Hydrogen in a hard sphere with a magnetic field

In atomic units and without spin, H = ½(p + A)² − 1/r, with A = 2(−y, x, 0), in the continuum ball r < 1, with ψ = 0 at its wall. Enclose E, the lowest level with L_z = −1 and odd parity in z. Levels are counted within that sector.

Bounds are rounded outwards (lower ones and floors down, upper ones up). Gaps come from the printed numbers.

Split off U = 2(x² + y²), which is at least 0 in the ball. The rest, including 2L_z, separates, and local energies bound its first levels:
level | orbital | at least
1 | 3d | 12.96
2 | 5g | 30.03
3 | 4d | 37.31

Try f = r²(1 − r)Y(2, −1), where Y(ℓ, m) are normalized spherical harmonics with Condon–Shortley signs.
  (x² + y²)Y(2, −1) = r²[(4/7)Y(2, −1) − (2√6/21)Y(4, −1)], and ⟨r²⟩ = 28/55.
With ⟨½p²⟩ = 18 and ⟨1/r⟩ = 3/2, E ≤ 18 − 1.5 − 2 + 32/55 ≤ 15.09, and the variance is 136.7. Temple's bound E ≥ ⟨H⟩ − variance/(ρ − ⟨H⟩) needs a floor ρ under level 2 but above ⟨H⟩, and 30.03 is one.

With ρ = 30.03 as the floor for level 2, the single function f gives E ≥ 15.082 − 136.7/14.95 ≥ 5.9. Two orthogonal functions, each normalized, do better:
function | row of H | row of H² | coefficient
r²(1 − r)Y(2, −1) | 15.0818, 7.0861 | 364.1203, 799.4389 | 30
r²(1 − r)(r − 7/10)Y(2, −1) | 7.0861, 44.8729 | 799.4389, 3713.6105 | −7
That mixture has ⟨H⟩ ≈ 12796.2301/949 ≈ 13.4839, ⟨H²⟩ ≈ 173910.8465/949 ≈ 183.2570 and variance 1.44, so 13.396 ≤ E ≤ 13.484.

Lehmann's lower bound is Temple's for the best mixture. Here it and Ritz's upper bound use polynomials in r, x, y and z that vanish at the wall, and Δ ≈ 17.1 is the distance to level 2.
degree | functions | Lehmann from 30.03 | Ritz | gap/Δ | seconds, given the matrices
3 | 1 | 5.9 | 15.1 | 0.54 | 0.004
4 | 2 | 13.401 | 13.483 | 0.0048 | 0.004
5 | 4 | 13.409 | 13.468 | 0.0035 | 0.004
6 | 6 | 13.45758 | 13.45781 | 1.3e-5 | 0.004
7 | 9 | 13.45758 | 13.45780 | 1.3e-5 | 0.005
9 | 16 | 13.45778503 | 13.45778529 | 1.5e-8 | 0.004

The best function has ⟨x² + y²⟩ ≈ 0.243 (f has 0.291), and its largest weights are 0.99984 on Y(2, −1) and 1.6e-4 on Y(4, −1) (uncertified).

Scaling the applied field:
factor | steps in s | level 2's floor before | after | lower | upper
0.1 | 0 | 31.83 | 31.83 | 14.7724 | 14.7725
0.3 | 0 | 31.43 | 31.43 | 14.4119 | 14.4120
0.7 | 0 | 30.63 | 30.63 | 13.8088 | 13.8089
1 | 0 | 30.03 | 30.03 | 13.4577 | 13.4578
1.3 | 0 | 29.43 | 29.43 | 13.1911 | 13.1912